A quadrilateral in the magnetic field B = 5

The vertices are (2, 0), (5, 1), (2, 2) and (0, 1). Bound the lowest eigenvalue λ₁ of the continuum (−i∇ − A)², with curl A = B and hard walls.

Bounds, including that on |A|, are rounded outwards (lower ones down, upper ones up). Percentages come from the printed bounds.

The flux is 5×5/2π = 3.98 quanta. Take A = B(−0.8y + 0.8, 0.2x − 0.4).

corner | A/B | squared
(2, 0) | (0.8, 0) | 0.64
(5, 1) | (0, 0.6) | 0.36
(2, 2) | (−0.8, 0) | 0.64
(0, 1) | (0, −0.4) | 0.16

So |A| ≤ 0.8B, and by the triangle inequality no √λₙ moves faster than 0.8 per unit of B. If the bound so carried for level n exceeds Ritz value n − 1, Lehmann–Goerisch restores tight lower bounds below n. Each step thus spends at least one level. At B = 0, where Lehmann–Goerisch starts the chain from Liu's bound on a higher level, 5.0180 ≤ λ₁ ≤ 5.0182. Each row carries one bound to the next field, checks it against the Ritz value below it, and encloses λ₁ there.

at the old B | new B | carried bound | Ritz | λ₁
λ₂₄ ≥ 79.25 | 0.25 | (√79.25 − 0.2)² ≥ 75.72 | λ₂₃ ≤ 73.63 | 5.021 to 5.023
λ₂₃ ≥ 72.96 | 0.3 | (√72.96 − 0.04)² ≥ 72.27 | λ₂₂ ≤ 70.14 | 5.023 to 5.024
λ₂₀ ≥ 68.17 | 0.7 | (√68.17 − 0.32)² ≥ 62.98 | λ₁₉ ≤ 61.46 | 5.048 to 5.049
λ₁₉ ≥ 61.05 | 0.8 | (√61.05 − 0.08)² ≥ 59.80 | λ₁₈ ≤ 58.50 | 5.058 to 5.059
λ₁₇ ≥ 56.68 | 1 | (√56.68 − 0.16)² ≥ 54.29 | λ₁₆ ≤ 53.38 | 5.080 to 5.081
λ₁₆ ≥ 53.05 | 1.1 | (√53.05 − 0.08)² ≥ 51.89 | λ₁₅ ≤ 51.25 | 5.093 to 5.094
λ₁₅ ≥ 50.92 | 1.25 | (√50.92 − 0.12)² ≥ 49.22 | λ₁₄ ≤ 48.37 | 5.115 to 5.117
λ₁₄ ≥ 48.11 | 1.45 | (√48.11 − 0.16)² ≥ 45.91 | λ₁₃ ≤ 45.46 | 5.149 to 5.150
λ₁₃ ≥ 45.33 | 1.7 | (√45.33 − 0.2)² ≥ 42.67 | λ₁₂ ≤ 42.36 | 5.198 to 5.199
λ₁₂ ≥ 42.05 | 1.95 | (√42.05 − 0.2)² ≥ 39.49 | λ₁₁ ≤ 38.90 | 5.255 to 5.256
λ₁₁ ≥ 38.74 | 2.4 | (√38.74 − 0.36)² ≥ 34.38 | λ₁₀ ≤ 34.05 | 5.375 to 5.377
λ₉ ≥ 33.39 | 2.7 | (√33.39 − 0.24)² ≥ 30.67 | λ₈ ≤ 30.38 | 5.469 to 5.470
λ₈ ≥ 30.25 | 3.1 | (√30.25 − 0.32)² ≥ 26.83 | λ₇ ≤ 26.52 | 5.610 to 5.611
λ₇ ≥ 26.48 | 3.45 | (√26.48 − 0.28)² ≥ 23.67 | λ₆ ≤ 23.36 | 5.749 to 5.750
λ₆ ≥ 23.33 | 3.95 | (√23.33 − 0.4)² ≥ 19.62 | λ₅ ≤ 19.54 | 5.969 to 5.970
λ₅ ≥ 19.41 | 4.2 | (√19.41 − 0.2)² ≥ 17.68 | λ₄ ≤ 17.33 | 6.090 to 6.091
λ₄ ≥ 17.30 | 4.9 | (√17.30 − 0.56)² ≥ 12.95 | λ₃ ≤ 12.89 | 6.460 to 6.461
λ₃ ≥ 12.84 | 5 | (√12.84 − 0.08)² ≥ 12.27 | λ₂ ≤ 9.247 | 6.51683 to 6.51707

After 18 steps with 561 quintic functions (3.2 s), 6.51683 ≤ λ₁ ≤ 6.51707, a width of 0.016% of the magnetic shift, which is about 6.51707 − 5.0180 = 1.49907. Also 9.245 ≤ λ₂ ≤ 9.247. The Landau bound λ₁ ≥ B reaches 77% of λ₁, and the diamagnetic bound, which is the field-free 5.0180, reaches 77%. Uncertified, the field-free state has the position covariance C ≈ [0.223, 0; 0, 0.0898], so its shift B² det C/tr C ≈ 1.60 in the best linear gauge is 1.07 times the true one.